Exactly solvable pieces for the mixed-spin (1, 1/2) Heisenberg model on a bond-depleted body-centred cubic lattice, J = (1/3, 3/4, 1)

Spins 1 (A sites) and 1/2 (B sites) sit on an infinite body-centred cubic lattice with 1/3 of its bonds removed. Its 3D cell has three sites (A, B1, B2), and B2(1,1,0) is B2 shifted by (1,1,0) cells. Each cell's eight bonds form three symmetry classes:
class 1, J₁ = 1/3: B1–B2, B1–B2(1,1,0) (making chains)
class 2, J₂ = 3/4: A–B1(1,0,0), A–B1(0,−1,0), A–B2(1,0,1), A–B2(0,−1,1) (making one-dimensional strands)
class 3, J₃ = 1: A–B1, A–B2(0,0,1) (making three-site paths)
H = Σ J Sᵢ·Sⱼ counts each bond once, with ħ = 1. Bound the ground-state energy per site, e.

Decimal bounds are rounded outwards (lower ones down, upper ones up). Gaps and percentages come from the printed numbers.

Let cₖ be the mean of ⟨S·S⟩ over class k. The classes have 2/3, 4/3 and 2/3 bonds per site, so e = (2/9)c₁ + c₂ + (2/3)c₃. An operator inequality on a small piece, averaged over its symmetry copies, constrains c₁, c₂ and c₃ in any state. Minimizing e under such constraints gives a lower bound. A piece's sites are numbered as listed, and a sum of spins shares its letter with its quantum number.

Single bonds allow −3/4 ≤ c₁ ≤ 1/4 for spins 1/2 and 1/2 and −1 ≤ c₂, c₃ ≤ 1/2 for spins 1/2 and 1, so e ≥ −11/6, with the optimum c = (−3/4, −1, −1).

Stars.
(a) On the two-arm star {B1, B2, A}, K = S₂+S₃ and T = S₁+K give S₁·K = (1/2)T(T+1) − (1/2)K(K+1) − 3/8, with minimum −5/4 at (K, T) = (3/2, 1) (next −3/4 at (1/2, 0), then 1/4 at (1/2, 1)). Its bonds 1–2 (class 1) and 1–3 (class 3) give c₁ + c₃ ≥ −5/4, which the last optimum's −7/4 violates.
(b) On the three-arm star {B1, A, A(−1,0,0), A(0,1,0)}, K = S₂+S₃+S₄ and T = S₁+K give S₁·K = (1/2)T(T+1) − (1/2)K(K+1) − 3/8, with minimum −2 at (K, T) = (3, 5/2) (next −3/2 at (2, 3/2), then −1 at (1, 1/2)). Its bonds 1–3, 1–4 (class 2) and 1–2 (class 3) give 2c₂ + c₃ ≥ −2, which the last optimum's −3 violates.
(c) On the three-arm star {B1, B2, B2(1,1,0), A}, K = S₂+S₃+S₄ and T = S₁+K give S₁·K = (1/2)T(T+1) − (1/2)K(K+1) − 3/8, with minimum −3/2 at (K, T) = (2, 3/2) (next −1 at (1, 1/2), then 0 at (0, 1/2)). Its bonds 1–2, 1–3 (class 1) and 1–4 (class 3) give 2c₁ + c₃ ≥ −3/2, which the last optimum's −5/2 violates.
By (a), (b) and (c), e = (1/9)(c₁ + c₃) + (1/2)(2c₂ + c₃) + (1/18)(2c₁ + c₃) ≥ −5/36 − 1 − 1/12 = −11/9, now at c = (−1/4, −1/2, −1).

Complete multipartite pieces.
(d) On the square {B1(1,0,0), B2(1,0,1), A, A(1,0,0)} (opposite corners first), K = S₁+S₂, L = S₃+S₄ and T = K+L give K·L = (1/2)T(T+1) − (1/2)L(L+1) − (1/2)K(K+1), with minimum −3 at (K, L, T) = (1, 2, 1) (next −2 at (1, 1, 0)). Its bonds 1–3, 2–3 (class 2) and 1–4, 2–4 (class 3) give 2c₂ + 2c₃ ≥ −3, which the last optimum's −3 just meets.
They gain nothing, as c = (−1/4, −1/2, −1) still satisfies all 4 inequalities kept for these pieces. The others aren't listed here.

Trial states give upper bounds.
Put B1 down and A and B2 up, reversing with each step along the third axis. Then 2 of 2, 4 of 4 and 2 of 2 bonds are antiparallel, so c = (−1/4, −1/2, −1/2) and e ≤ −8/9 < −0.8888.
On each antiparallel bond of class 2 or 3, with i up and j down, now apply exp(−2iθ SˣᵢSʸⱼ), and write s = sin θ, u = cos θ. These gates commute, and a partner of spin S shortens a site's mean spin by u^(2S). Summing 2S over a site's partners gives m = 6. With g = uᵐ⁻¹, a gated bond's ⟨S·S⟩ is multiplied by gᵢgⱼ + s(gᵢ + gⱼ), and any other's by u^(2S) for each partner that its ends don't share:
  c₁ = −(1/4)u¹²
  c₂ = −(1/2)u¹⁰ − su⁵
  c₃ = −(1/2)u¹⁰ − su⁵
At s = 0.17, c ≈ (−0.20966, −0.58979, −0.58979) and e ≤ −1.0295.

Each row keeps the pieces above it, except in the last column. Gaps run from the exact fractions above to the −1.0295 of the gated state, relative to its magnitude.
pieces added | inequalities kept for these pieces (the strongest for each left side) | e ≥ | gap | e ≥ from these and single bonds
single bonds | 6 | −1.8334 | 78% | −1.8334
stars | 16 | −1.2223 | 19% | −1.2223
complete multipartite pieces | 4 | −1.2223 | 19% | −1.3334
The last column also rests on:
  4c₂ + 2c₃ ≥ −4, from equal weights on the complete bipartite graph of 2 + 3 sites {B1, B2(0,0,1), A, A(−1,0,0), A(0,1,0)}
  for complete multipartite pieces, e = (2/9)c₁ + (1/6)(2c₂ + 2c₃) + (1/6)(4c₂ + 2c₃) ≥ −1/6 − 1/2 − 2/3 = −4/3
Of the inequalities kept in all rows together, 15 aren't printed above, as no bound in the table needs them.

So −1.2223 ≤ e ≤ −1.0295. The gated state leaves slack 0.4506 in (a), 0.2306 in (b) and 0.4909 in (c). Multiplied by 1/9, 1/2 and 1/18, that is 26%, 60% and 14% of the gap of 0.1928. With e ≤ −1.0295, single bonds and the lettered inequalities force c₂ ≤ −0.307; c₃ ≤ 0.206.